Delsarte–Yudin and Cohn–Woo three-point bounds for 42 particles on the sphere S³ with the Riesz repulsion 1/r⁴

N = 42 classical particles lie on the unit sphere in ℝ⁴, and r is the chord between two. The energy E sums 1/r⁴ over all 861 pairs, and E₀ is its minimum.

Bounds are rounded outwards (lower ones down, upper ones up) after allowing for numerical error, which can move even a round value. The percentages that pairs and triples leave or close come from the printed bounds, and shares of the slack are rounded so that they add up.

With t = x·y = 1 − r²/2, a pair has f(t) = 1/(2 − 2t)². The zonal polynomials of S³ are P₁ = t, P₂ = (4t² − 1)/3, P₃ = 2t³ − t, P₄ = (16t⁴ − 12t² + 1)/5, P₅ = (16t⁵ − 16t³ + 3t)/3, P₆ = (64t⁶ − 80t⁴ + 24t² − 1)/7, P₇ = 16t⁷ − 24t⁵ + 10t³ − t, … By the addition theorem, each structure factor S_k = 1 + (1/21) Σ_pairs P_k(t) is a sum of squares. For h = Σ c_k P_k,
E = 882 c₀ − 21 h(1) + Σ_pairs (f − h) + 21 Σ_(k≥1) c_k S_k,
so E₀ ≥ 882 c₀ − 21 h(1) if h ≤ f and c₁, c₂, … ≥ 0.

Where should h touch f? The uniform moments are ⟨t^j⟩ = 0, 1/4, 0, 1/8, 0, 5/64, 0, 7/128, … If S₁ to S_m vanished, a particle's 41 partners would have Σ t^j = 42⟨t^j⟩ − 1 = −1, 19/2, −1, 17/4, −1, 73/32, −1, 83/64, … up to j = m. Rule m, the Gauss or Radau quadrature for these sums, puts w partners at each root t of a polynomial. As f's derivatives are nonnegative, its Hermite interpolant there is an h ≤ f. Each has c_k ≥ 0, and proves E₀ ≥ 21 Σ w f. The last column is the rule's own 1 + Σ w P_(m+1)(t), which no real configuration can make negative. All entries are calculated from the unrounded t and w.
m | polynomial | t (w) | f(t) | lower bound | S_(m+1)
1 | 41t + 1 | −0.024 (41) | 0.2382 | 205 | −13
2 | (t + 1)(80t − 17) | −1 (8.01), 0.213 (32.99) | 0.06250, 0.4031 | 289 | −13
3 | 74t² + 6t − 17 | −0.522 (19.81), 0.440 (21.19) | 0.1080, 0.7985 | 400 | −6.4
4 | (t + 1)(102t² − 22t − 17) | −1 (2.75), −0.314 (21.94), 0.530 (16.31) | 0.06250, 0.1447, 1.132 | 458.0 | −6.0
5 | 28t³ + 6t² − 12t − 1 | −0.733 (9.24), −0.081 (19.49), 0.600 (12.26) | 0.08327, 0.2138, 1.560 | 505.4 | −2.6
6 | (t + 1)(176t³ − 6t² − 66t + 1) | −1 (1.1), −0.603 (11.51), 0.015 (17.51), 0.622 (10.88) | 0.06250, 0.09727, 0.2577, 1.751 | 519.99 | −0.60
7 | 96t⁴ + 80t³ − 42t² − 30t + 1 | −0.929 (2), −0.561 (11.36), 0.032 (16.93), 0.625 (10.71) | 0.06717, 0.1026, 0.2668, 1.776 | 521.44 | 5.1
At m = 8, the rule has a root outside (−1, 1). Rule 7 has S₉ = 2.9, S₁₀ = −2.6, S₁₁ = 0.68, S₁₂ = 1.1, S₁₃ = 0.96. Imposing S_k ≥ 0 up to k = 24 gives 522.27.

For an explicit h of degree 6, round the nodes to −1, −0.6, −0.6, 0, 0, 0.6, 0.6 (doubled where h is tangent). Calculated unrounded and shown to 4 decimals, f's divided differences are
order 0: 0.0625, 0.0977, 0.0977, 0.25, 0.25, 1.5625, 1.5625
order 1: 0.0879, 0.1221, 0.2539, 0.5, 2.1875, 7.8125
order 2: 0.0854, 0.2197, 0.4102, 2.8125, 9.375
order 3: 0.1343, 0.3174, 2.002, 10.9375
order 4: 0.1831, 1.4038, 7.4463
order 5: 0.7629, 5.0354
order 6: 2.6703
h = 0.0625 + 0.0879(t + 1) + 0.0854(t + 1)(t + 0.6) + 0.1343(t + 1)(t + 0.6)² + 0.1831(t + 1)(t + 0.6)²t + 0.7629(t + 1)(t + 0.6)²t² + 2.6703(t + 1)(t + 0.6)²t²(t − 0.6)
= 0.25 + 0.5t + 0.3644t² + 0.1892t³ + 2.5024t⁴ + 5.0354t⁵ + 2.6703t⁶
= 0.8625 + 2.1682 P₁ + 2.8074 P₂ + 2.6123 P₃ + 1.8251 P₄ + 0.9441 P₅ + 0.2921 P₆.
Here f − h = (t + 1)(t + 0.6)²t²(t − 0.6)² f⁽⁷⁾(ξ)/5040 ≥ 0, h(1) = 11.5117 and E₀ ≥ 518.

Could real particles follow rule 7? Call its shells A, B, C, D. The polynomials ℓ_a = Σ ℓ_ak P_k that are 1 on shell a and 0 on the others are 0.0232 − 0.2755 P₁ + 0.1307 P₂ − 0.9084 P₃, 0.3348 − 0.3488 P₁ + 0.7892 P₂ + 1.9308 P₃, 0.3235 − 0.267 P₁ − 1.9212 P₂ − 1.4802 P₃, 0.3185 + 0.8913 P₁ + 1.0013 P₂ + 0.4578 P₃. Sums of their products would be uniform averages, so a pair in shell c, at t, would carry 42 Σ ℓ_ak ℓ_bk P_k(t)/n_k − ℓ_a(1)δ_bc − ℓ_b(1)δ_ac triangles with the other sides a and b, where n_k = 1, 4, 9, 16 counts harmonics. The table uses the unrounded t and ℓ, and takes each triangle on one of its sides.
ab on c | Gram determinant | count
AA on A | −3.196 | −0.057
AB on A | −2.01 | 0.187
AC on A | −0.673 | −0.401
AD on A | −0.038 | 1.275
BB on A | −1.077 | −0.714
BC on A | −0.146 | 2.921
BD on A | 0.083 | 8.961
CC on A | 0.133 | 13.905
CD on A | −0.292 | 0.507
DD on A | −1.37 | −0.036
BB on B | −0.296 | 0.865
BC on B | 0.39 | 5.176
BD on B | 0.374 | 4.44
CC on B | 0.682 | 6.654
CD on B | 0.272 | 4.586
DD on B | −0.533 | 0.099
CC on C | 0.997 | 5.207
CD on C | 0.609 | 4.615
DD on C | 0.243 | 2.956
DD on D | 0.317 | 4.934
The count is negative for AA on A, AC on A, BB on A and DD on A. The count is positive, although a negative determinant forbids the triangle, for AB on A, AD on A, BC on A, CD on A, BB on B and DD on B.

For three distinct particles x, y, z let u = x·y, v = x·z, p = y·z − uv and q = (1 − u²)(1 − v²). The zonal polynomials of the azimuths about x become Q₀ = 1, Q₁ = p, Q₂ = (3p² − q)/2, Q₃ = (5p³ − 3pq)/2, Q₄ = (35p⁴ − 30p²q + 3q²)/8, Q₅ = (63p⁵ − 70p³q + 15pq²)/8, … Averaged over triples, M_k[i, j] = 40⟨u^i v^j Q_k⟩ + ⟨u^(i+j) (1 − u²)^k⟩ is positive semidefinite, by the same addition theorem, and the Gram determinant requires q ≥ p². A semidefinite program adds this up to total degree D, and interval arithmetic verifies its bound.
D | moments | nearest shells t (w) with w > 0.06, uncertified | lower bound | seconds
14 | 146 | …, −0.42 (1), −0.12 (7.3), 0.09 (11.1), 0.58 (0.5), 0.63 (10) | 522.52 | 5.0
16 | 203 | …, −0.14 (7.1), 0.04 (6.7), 0.17 (5.1), 0.63 (10), 0.66 (0.3) | 523.72 | 14

The best of 1000 numerical descents has, numerically, 4 kinds of site (24 + 12 + 4 + 2), with t from −1 to 0.683. Its verified energy gives 523.72 ≤ E₀ ≤ 529.64. Pairs alone leave 1.4% of the upper bound. Triples close 3.4% of that at D = 14 and 19.7% at D = 16, leaving 1.1%.

At D = 16 the gain over pairs (uncertified) falls to 56% without M₁, 82% without M₂, 74% without M₃, 92% without M₄ and 94% without M₅. It stays above 95% without any one of q ≥ p² and M₀. These tests don't cover the other constraints. S₁ to S₁₀ are 0, 0, 0, 0.00013, 0, 0.013, 0.19, 5.4, 0.59, 0.40 in the relaxed optimum (where 0 means under 10⁻⁴) and 0, 0.0012, 0.0011, 0.015, 0.00077, 0.048, 0.66, 4.5, 0.56, 0.69 in the trial. On the trial, the certificate's slack comes from penalized triangles (66%), M₂ (11%), M₄ (7%) and smaller terms (16%). No pair's slack can exceed the gap, so interval bounds on it show that a ground state has every r ≥ 0.45.